Ground-state phase diagram of the hard-core lattice gas on the square-kagome lattice

The infinite square-kagome lattice has sites (−1,−1), (1,−1), (−1,1), (1,1) of type A and (3,0), (0,3) of type B, repeated with periods (6,0) and (0,6), with metric R² = x² + y². Each site has an occupation n = 0 or 1, and H = Σ V nᵢnⱼ − Σ μ nᵢ, counting each pair once, with couplings labelled by symmetry class. No two particles may form a pair of class 1.

class | R² | example | pairs per site
1 | 4 | (−1,1) to (1,1), A–A | 2/3
2 | 5 | (1,1) to (3,0), A–B | 4/3
3 | 8 | (−1,−1) to (1,1), A–A | 1/3

Bound the ground-state energy per site, E₀, for all real V₂, V₃, μ_A and μ_B.

With spatial averages θ = ⟨n⟩ and P = ⟨nᵢnⱼ⟩, the energy per site is E = −(2/3)μ_A θ_A − (1/3)μ_B θ_B + (4/3)V₂P₂ + (1/3)V₃P₃. An inequality that holds in every state of a small cluster can be averaged over all the cluster's symmetry images. That makes it a linear constraint on these moments in any configuration, periodic or not. Below, a, b, c, … are the values on a cluster's sites, in order, and brackets give the classes of their pairs.

On the pair a (3,0), b (1,1) [types BA; in class 2], L₁ = ⟨b(1−a)⟩ = θ_A − P₂ ≥ 0.
On (−1,−1), (1,1) [types AA; in class 3], L₂ = ⟨a(1−b)⟩ = θ_A − P₃ ≥ 0.
On the triangle a (1,−1), b (3,0), c (1,1) [types ABA; ac excluded; ab, bc in class 2], the integer N = a−b+c has ⟨N⟩ = 2θ_A − θ_B and ⟨N²⟩ = 2θ_A + θ_B − 4P₂, so N(N−1) ≥ 0 gives L₃ = θ_B − 2P₂ ≥ 0.
On the sites of L₃, (a+b+c−1)(a+b+c−2) ≥ 0 gives L₄ = 1 − 2θ_A − θ_B + 2P₂ ≥ 0.
On the square a (−1,−1), b (1,−1), c (−1,1), d (1,1) [types AAAA; ab, ac, bd, cd excluded; ad, bc in 3], N = a+b+c+d has ⟨N⟩ = 4θ_A and ⟨N²⟩ = 4θ_A + 4P₃, so (N−1)(N−2) ≥ 0 gives L₅ = 1 − 4θ_A + 2P₃ ≥ 0.

These, with the obvious P₂ ≥ 0 and P₃ ≥ 0, enclose a polytope with 8 vertices. As E is linear, its least value at a vertex bounds E₀ from below.

vertex | k with Lₖ = 0 | θ_A | θ_B | P₂ | P₃ | E
I | 1, 2, 3, 4, 5 | 1/2 | 1 | 1/2 | 1/2 | (4V₂ + V₃ − 2μ_A − 2μ_B)/6
II | 2, 3, 4, 5 | 1/2 | 0 | 0 | 1/2 | (V₃ − 2μ_A)/6
III | 1, 4, 5 | 1/4 | 1 | 1/4 | 0 | (2V₂ − μ_A − 2μ_B)/6
IV | 3, 5 | 1/4 | 0 | 0 | 0 | −μ_A/6
V | 1, 2, 4 | 0 | 1 | 0 | 0 | −μ_B/3
VI | 1, 2, 3 | 0 | 0 | 0 | 0 | 0
VII | 1, 3, 5 | 1/4 | 1/2 | 1/4 | 0 | (2V₂ − μ_A − μ_B)/6
VIII | 4, 5 | 1/4 | 1/2 | 0 | 0 | (−μ_A − μ_B)/6

Periodic structures realize these:
I: vacancies only where x − y ≡ 1, 2 mod 3 (6-site cell).
II: particles only where x − y ≡ 1, 2 mod 3 (6-site cell).
III: particles only where x + y ≡ 3, 4 mod 6 (6-site cell).
IV: particles only where x − y ≡ 1 mod 3 (6-site cell).
V: vacancies on type A and particles on type B.
VI: the empty lattice.
VII: particles only where x − y ≡ 2, 3, 4 mod 12 (12-site cell).
VIII: particles only where x − y ≡ 2, 4, 9 mod 12 (12-site cell).

As all 8 are realized, the bound is always exact. A realized vertex is a ground state wherever no adjacent vertex (in brackets) is lower, for example:
VI: 4V₂ + V₃ ≥ 2μ_A + 2μ_B (I), V₃ ≥ 2μ_A (II), μ_A ≤ 0 (IV), μ_B ≤ 0 (V), 2V₂ ≥ μ_A + μ_B (VII).
VII: 2V₂ + V₃ ≥ μ_A + μ_B (I), μ_B ≤ 0 (III), μ_B ≥ 2V₂ (IV), μ_A + μ_B ≥ 2V₂ (VI).
VIII: V₃ + μ_B ≥ μ_A (II), 2V₂ ≥ μ_B (III), μ_B ≥ 0 (IV), μ_A ≥ μ_B (V).

The last table starts from the box in which each moment has its own range, and admits the Lₖ by cluster size. It counts the region's vertices and those that a structure realizes. The searches whose results were kept took under 0.01 s, with candidate clusters and inequalities already listed.

inequalities | vertices | realized | relative volume
none | 16 | 2 | 154
up to 2 sites | 10 | 2 | 51.2
up to 3 sites | 6 | 4 | 1.60
up to 4 sites | 8 | 8 | 1.00